30 particles with the Riesz repulsion 1/r⁹ in a periodic 3D cell

30 identical classical particles lie in a periodic cell of volume 30, which is a cube. They and their images interact by v(r) = 1/r⁹. Enclose e₀, the least value of the energy per particle e.

Bounds are rounded outwards (lower ones down, upper ones up). Gaps come from the printed bounds.

The edges are 3.107, 3.107, 3.107, and the wave exp(2πik·x) with indices (n₁ n₂ n₃) has k² = q/9.655, where q = n₁² + n₂² + n₃². Take Ewald's split v = s + w with s = ∫ exp(−τr²) τ^(7/2) dτ/Γ(9/2) over τ > π, and let a hat denote the Fourier transform. Then e = b + ½ Σ s(r) + ½ Σ m ŵ(k). The first sum is over a particle's partners and images, averaged over particles, and the second over k ≠ 0, with m = |Σ exp(2πik·x)|²/900. The constant is b = [ŵ(0) − w(0)]/2 = 0.8246. Both sums are nonnegative, so e₀ ≥ 0.82.

A Bravais lattice fits if its reciprocal basis has integer indices with determinant ±30. The best found are:
basis | q | first three r (partners) | ½ Σ s | ½ Σ m ŵ | e, at most
(1 0 3) (3 0 −1) (1 −3 −2) | 10, 10, 14 | 1.036 (2), 1.111 (8), 1.39 (4) | 1.376 | 0.251 | 2.452
(1 0 3) (1 −3 0) (2 2 −2) | 10, 10, 12 | 1.031 (2), 1.056 (4), 1.185 (4) | 1.509 | 0.258 | 2.592
(3 1 0) (1 1 3) (1 −3 0) | 10, 11, 10 | 1.004 (2), 1.036 (2), 1.066 (2) | 1.690 | 0.270 | 2.785
(1 2 −2) (3 −1 0) (2 2 2) | 9, 10, 12 | 0.977 (2), 1.056 (4), 1.158 (2) | 1.8612 | 0.2844 | 2.971
The best of 304 numerical descents is lower by 0.0018 (before rounding). A particle's nearest partners average 0.067 at 1.00, 10 at 1.05–1.13, 0.4 at 1.15 and 0.6 at 1.17–1.18, and its verified energy gives e₀ ≤ 2.450.

Following Delsarte and Yudin, move a function g(x) = Σ g_k cos(2πk·x)/30 from the first sum to the second. Both stay nonnegative if g lies below s summed over images and g_k ≥ −ŵ(k), and the bound rises by [g₀ − g(0)]/2. Linear programs find g, and Taylor bounds on boxes prove the inequality. Gaps are relative to the 1.63 between b and the upper bound. Unused waves have g_k = 0, so their ½ Σ m ŵ is dropped, which is listed for the best trial on the same scale. The relaxed (dual) optimum can give an unused wave an impossible m ≤ −0.002, and the first with k² < 5.5 is named.
q up to | waves | lower bound | gap | dropped | violated | seconds
3 | 26 | 0.95 | 92% | 15% | m(2 0 0) = −0.75 | 0.2
6 | 80 | 1.728 | 44% | 13% | m(2 2 0) = −0.15 | 0.4
11 | 170 | 1.944 | 31% | 11% | m(3 2 2) = −0.087 | 0.6
22 | 460 | 2.131 | 20% | under 0.1% | m(4 2 2) = −0.065 | 1.0
35 | 894 | 2.163 | 18% | under 0.1% | m(4 4 2) = −0.10 | 2.2
46 | 1356 | 2.165 | 17% | under 0.1% | m(7 1 0) = −0.067 | 2.3
So 2.165 ≤ e₀ ≤ 2.450.

Some waves of the best certificate, with m averaged over those related by symmetry (uncertified; 0 means zero within the solvers' tolerance):
indices | number | q | k | ŵ | ŵ + g_k | m, relaxed | m, trial
(1 0 0) | 6 | 1 | 0.322 | 3.11 | 8.49 | 0 | 0.00054
(1 1 0) | 12 | 2 | 0.455 | 2.01 | 5.64 | 0 | 0.00054
(1 1 1) | 8 | 3 | 0.557 | 1.32 | 3.67 | 0 | 0.0014
(2 0 0) | 6 | 4 | 0.644 | 0.873 | 2.47 | 0 | 0.0003
(2 1 0) | 24 | 5 | 0.720 | 0.584 | 1.45 | 0 | 0.00089
(2 1 1) | 24 | 6 | 0.788 | 0.393 | 0.845 | 0 | 0.0042
(2 2 0) | 12 | 8 | 0.910 | 0.181 | 0.16 | 0 | 0.0031
(2 2 1) | 24 | 9 | 0.965 | 0.124 | 0.088 | 0 | 0.014
(3 0 0) | 6 | 9 | 0.965 | 0.124 | 0.031 | 0 | 0.020
(3 1 0) | 24 | 10 | 1.018 | 0.0847 | 0.00032 | 0 | 0.0071
(3 1 1) | 24 | 11 | 1.067 | 0.0582 | 0 | 0.15 | 0.0086
(2 2 2) | 8 | 12 | 1.115 | 0.0401 | 0 | 0.15 | 0.90
(3 2 0) | 24 | 13 | 1.160 | 0.0277 | 0 | 0.17 | 0.0045
(3 2 1) | 48 | 14 | 1.204 | 0.0192 | 0 | 0.075 | 0.0063
(4 0 0) | 6 | 16 | 1.287 | 0.00923 | 0 | 0.21 | 0.87
Over all waves, and from unrounded values, the trial's ½ Σ (ŵ + g_k) m is 55% of the gap, with 15% from (2 1 1), and its pairs' s − g is the rest.

The infinite fcc crystal has e = 2.208. That lies within the enclosure, so no frustration is proved.